Spin-polarized electrons in the n = 1 Landau level at ν = 2/3 with Thomas–Fermi repulsion: bounds in the thermodynamic limit

Spin-polarized electrons are restricted to the n = 1 Landau level of the infinite plane, at filling ν = 2/3. In units of the magnetic length ℓ and e²/ℓ, the potential's Fourier transform is 2πf(q)/q with f = q/(1/2 + q), the level's form factor is F(q) exp(−q²/4) with F = 1 − (1/2) q², and a uniform background cancels the q = 0 term. Bound e, the least energy per particle of a translation-invariant state.

Bounds are rounded outwards (lower ones down, upper ones up). Gaps come from the printed numbers.

A full level has the exchange energy −X, with X = ½∫ f F² exp(−q²/2) dq ≈ 0.24526 (rounded up), and uniform Hartree–Fock has e₀ = −νX ≈ −0.1635. Fourier components b_G of the local filling add Σ b_G² U(G)/(2ν), where U is the direct minus the exchange potential. These periodic states (the crystals are triangular), averaged over translations, bound e from above. Each shows its first shells with |b_G| > 0.002, with U at the unrounded G, and r collects the other shells and the rounding.
Stripes of wave number 1.3, G ≈ 1.30, 2.60, 5.20: e₀ + (3/4)·[2·0.276²·(−0.153) + 2·0.138²·(−0.102) + 2·0.069²·(−0.023) + r] ≤ −0.1841, with r ≈ −6×10⁻⁵.
Hole crystal, G ≈ 1.56, 2.69, 3.11: e₀ + (3/4)·[6·0.182²·(−0.139) + 6·0.055²·(−0.101) + 6·0.029²·(−0.092) + r] ≤ −0.1858, with r ≈ 7×10⁻⁵.
Two-hole bubbles, G ≈ 1.10, 1.90, 2.20: e₀ + (3/4)·[6·0.172²·(−0.140) + 6·0.013²·(−0.112) + 6·0.021²·(−0.103) + r] ≤ −0.1850, with r ≈ −0.0035.
Three-hole bubbles, G ≈ 0.90, 1.56, 1.80: e₀ + (3/4)·[6·0.170²·(−0.078) + 6·0.006²·(−0.139) + 6·0.027²·(−0.119) + r] ≤ −0.176, with r ≈ −0.003.

The pair projector on relative angular momentum m has the Fourier transform 4π L_m(q²) exp(−q²/2), with Laguerre's L_m. A positive-definite interaction costs at least its Hartree energy less its self-energy, which for that projector is ν − (−1)^m per particle. Pairs with even m don't occur, so their energies can be changed freely, and the others can be lowered. So add any pair energies w_m with w_m ≤ 0 for odd m and P(q) = f F² + 2q Σ w_m L_m(q²) ≥ 0 for q ≥ 0. As hole pairs can't be negative, the number of pairs per particle at each odd m is also at least 2(2ν − 1)/ν = 1. Then e ≥ −X − (1/3) Σ_even w_m + (2/3) Σ_odd w_m.
With w₀, …, w₄ = −0.083, 0, −0.0812, −0.0093, 0, Σ w_m L_m(x) = −0.1735 + 0.1903 x − 0.1091 x²/2! + 0.0093 x³/3!, at x = q². An exact root count shows P ≥ 0, with local minima of 0.00017 at q ≈ 1.51 and 0.0027 at q ≈ 2.97. So e ≥ −0.24526 + (−1/3)·(−0.1642) + (2/3)·(−0.0093) ≥ −0.1968.

The table gives the best such bound, with w_m to six places, as more m are used, so its rows are separate certificates that can beat the more coarsely rounded working above. It also describes the dual optimum (uncertified): the rings where P = 0, which carry all its structure factor, and its pairs per particle in each channel, which would be 4/3 without correlations.
m ≤ | e ≥ | gap | first rings, q | pairs, m = 1, 3, … | time
0 | −0.2453 | 267% | – | – | 50 ms
2 | −0.2453 | 267% | – | – | 0.1 s
4 | −0.1967 | 49% | 1.51, 2.98 | 1.05, 1.00 | 0.3 s
6 | −0.1965 | 48% | 1.59, 3.08 | 1.00, 1.00, 2.60 | 0.2 s
8 | −0.1965 | 48% | 1.59, 3.08 | 1.00, 1.00, 2.60, 1.23 | 0.2 s
12 | −0.1963 | 47% | 1.55, 2.74, 3.27 | 1.02, 1.00, 2.35, 1.20 | 0.4 s
20 | −0.1963 | 47% | 1.53, 2.33, 2.91 | 1.03, 1.00, 2.27, 1.31 | 0.4 s
32 | −0.1962 | 47% | 1.52, 2.31, 2.65 | 1.03, 1.00, 2.24, 1.36 | 1 s
So −0.1962 ≤ e ≤ −0.1858, with the lower bound from the row m ≤ 32, whose own certificate isn't printed. Gaps are shares of e₀ − (−0.1858) = 0.0223, and include the trial state's error.

Other fillings, with m ≤ 20:
ν | e ≥ | e ≤ | best state tried
1/6 | −0.0993 | −0.0944 | electron crystal
1/4 | −0.1283 | −0.1146 | electron crystal
1/3 | −0.1472 | −0.1265 | electron crystal
2/5 | −0.1591 | −0.1392 | two-electron bubbles
1/2 | −0.1760 | −0.1561 | two-electron bubbles